Relaxation rate of a facilitated spin chain

In equilibrium the sites of an infinite chain independently hold 0 or 1, with probabilities 1/4 and 3/4. Site i is redrawn at rate 1 if at least one of the sets {i + 2} and {i + 3} holds only 1's, and is frozen otherwise. Bound the generator's gap Δ.

All bounds are rounded outwards (lower ones down, upper ones up). The percentage width comes from the printed bounds, as does the percentage after “at least”, which is rounded down.

Minus the generator is H = Σhᵢ, where hᵢ = g(1 − average over site i), and the rate g depends on the context, which is written with a dot for that site. A site with 111 on its right is always mobile, so that string can spread to free any site, and only constants are invariant.

On 2 free sites (in parentheses) between fixed ones, the nonzero blocks of H are
(00,01)001 (and 3 more with this spectrum): [[3,−3], [−1,1]]/4, eigenvalues 0, 1
(00,01,10,11)010 (and 4 more with this spectrum): [[6,−3,−3,0], [−1,4,0,−3], [−1,0,4,−3], [0,−1,−1,2]]/4, eigenvalues 0, 1 (×2), 2

On 3 free sites, the slowest blocks of H are
(000,001,100,101)001 (and 1 more with this spectrum): [[3,−3,0,0], [−1,4,0,−3], [0,0,3,−3], [0,−1,−1,2]]/4, eigenvalues 0, 1/2, 1, 3/2
(000,001,010,011,100,101,110,111)010 (and 1 more with this spectrum): [[6,−3,−3,0,0,0,0,0], [−1,7,0,−3,0,−3,0,0], [−1,0,4,−3,0,0,0,0], [0,−1,−1,5,0,0,0,−3], [0,0,0,0,6,−3,−3,0], [0,−1,0,0,−1,5,0,−3], [0,0,0,0,−1,0,4,−3], [0,0,0,−1,0,−1,−1,3]]/4, eigenvalues 0, 1/2, 1 (×2), 3/2 (×2), 2, …
(000,010,100,110)100 (and 1 more with this spectrum): [[6,−3,−3,0], [−1,4,0,−3], [−1,0,4,−3], [0,−1,−1,2]]/4, eigenvalues 0, 1 (×2), 2
(000,001,010,011,100,101,110,111)101 (and 2 more with this spectrum): [[9,−3,−3,0,−3,0,0,0], [−1,7,0,−3,0,−3,0,0], [−1,0,7,−3,0,0,−3,0], [0,−1,−1,5,0,0,0,−3], [−1,0,0,0,7,−3,−3,0], [0,−1,0,0,−1,5,0,−3], [0,0,−1,0,−1,0,5,−3], [0,0,0,−1,0,−1,−1,3]]/4, eigenvalues 0, 1 (×3), 2 (×3), 3

A short certificate, checked exactly, is M = 0.65{h₁,h₂} + 0.15{h₂,h₃} + 0.2{h₃,h₄} + 0.7{h₁,h₃} + 0.3{h₂,h₄} + {h₁,h₄} + ΣᵢΣ_P aᵢ(P) Pᵢ ≥ 0, where h = ΣP, with one projector P for each context:
context | a₁, a₂, a₃, a₄ | 1 − Σa
·001 | 0, −0.1, 0.05, 0.71 | 0.34
·010 | 0.01, 0.04, 0.4, 0.21 | 0.34
·011 | 0.35, −0.1, 0.2, 0.21 | 0.34
·101 | 0.6, 0.05, 0, 0.01 | 0.34
·110 | 0.45, 0.18, 0.01, 0.02 | 0.34
·111 | 0.6, 0.07, −0.03, 0.02 | 0.34
The anticommutators have total weight 1 at each distance up to 3, as in H², and farther terms commute and have products ≥ 0. So the translates of M add up to at most H² − 0.34H, and Δ ≥ 0.34.

Upper bounds. A test function Σₓe^(ikx)uₓ gives Δ ≤ f/S, its Dirichlet form over its variance, per site. Below, [w] is 1 where the string w occurs and 0 elsewhere. For u = [0] at k = 0, f sums probability × rate × |change|² over one direction of each move that contributes: (1→0)001 9/256 × 1/4 × 1; (1→0)01 9/64 × 1/4 × 1; (1→0)101 27/256 × 1/4 × 1; (1→0)11 27/64 × 1/4 × 1. S is the Fourier sum of the covariances at all distances, and both come from unrounded values. The best few distinct bounds from each length of string, with k the best multiple of π/2 or π/3 for each u:
u | mean | covariance at distance 0, 1, … | k | S | f | Δ ≤
[0] | 1/4 | 3/16 | 0 | 3/16 | 45/256 | 15/16
[01] | 3/16 | 39/256, −9/256 | π | 57/256 | 495/2048 | 165/152
[11] | 9/16 | 63/256, 27/256 | 0 | 117/256 | 945/2048 | 105/104
[101] | 9/64 | 495/4096, −81/4096, 27/4096 | π | 711/4096 | 369/2048 | 82/79
[111] | 27/64 | 999/4096, 567/4096, 243/4096 | 0 | 2619/4096 | 5967/8192 | 221/194
[1111] | 81/256 | 0.216, 0.137, 0.0779, 0.0334 | 0 | 46737/65536 | 7371/8192 | 728/577
[11111] | 243/1024 | 0.181, 0.122, 0.0772, 0.0438, … | 0 | 0.704 | 0.977 | 1.39
[111111] | 729/4096 | 0.146, 0.102, 0.0684, 0.0434, … | 0 | 0.644 | 0.981 | 1.53
Optimizing u on 2, 3, 7, 9 sites (2, 4, 64, 256 parameters, 0.6 s) gives Δ ≤ 15/16, 0.924, 0.822, 0.821.

Lower bounds. Let εₘ be the least nonzero level of m consecutive terms with the worst fixed boundary. Terms more than 3 apart commute, so their products are ≥ 0, and ‖h‖ ≤ 1. Squaring the block and adding its translates, as Knabe did, then gives Δ ≥ (mεₘ − 3²)/(m − 3), which no length below makes positive. More flexibly, a semidefinite program makes Σᵢⱼhᵢhⱼ/(m − |i − j|) − γΣhᵢ/m + Y⊗1 − 1⊗Y ≥ 0 on the block, where Y acts on the excited states of m − 1 terms, within each class of strings that they connect. Over all translates Y cancels and only distant products are missing, so H² ≥ γH and Δ ≥ γ.
m | largest matrix | εₘ ≥ | that boundary | unknowns in Y | γ | seconds
4 | 16 | 1/2 | …001 | 166 | 0.499 | 0.1
5 | 32 | 0.3486 | …001 | 726 | 0.499 | 0.4
6 | 64 | 0.3486 | …001 | 3030 | 0.499 | 7
7 | 128 | 0.3486 | …001 | – | not run | 0.08
8 | 256 | 0.3486 | …001 | – | not run | 0.3

What mattered at m = 5. Each version of that inequality is limited by a worst block state (uncertified), whose products at distance 0, 1, … add up to about the best γ, in units of its energy. With Y = 0 it has ≈0, 50, ≈0, ≈0, 50% of its energy on successive terms, whereas Y forces equal shares.
version | % of its energy in the leading contexts | products by distance | γ
Y = 0 | ·001: 62, ·101: 38 | 1.000, ≈0, ≈0, −1.250, ≈0 | none
no products beyond distance 3 | ·010: 62, ·110: 38 | 1.000, ≈0, −0.500, ≈0 | 0.499
full | ·010: 62, ·110: 38 | 1.000, ≈0, −0.500, ≈0, ≈0 | 0.499

So 0.499 ≤ Δ ≤ 0.821, a width of 39% of the upper bound. The level ε₈ ≤ 0.3487, with ≈0, ≈0, ≈0, 24, ≈0, 52, ≈0, 24% of its energy on successive terms, lies at least 30% below Δ: the ends put it inside the bulk gap.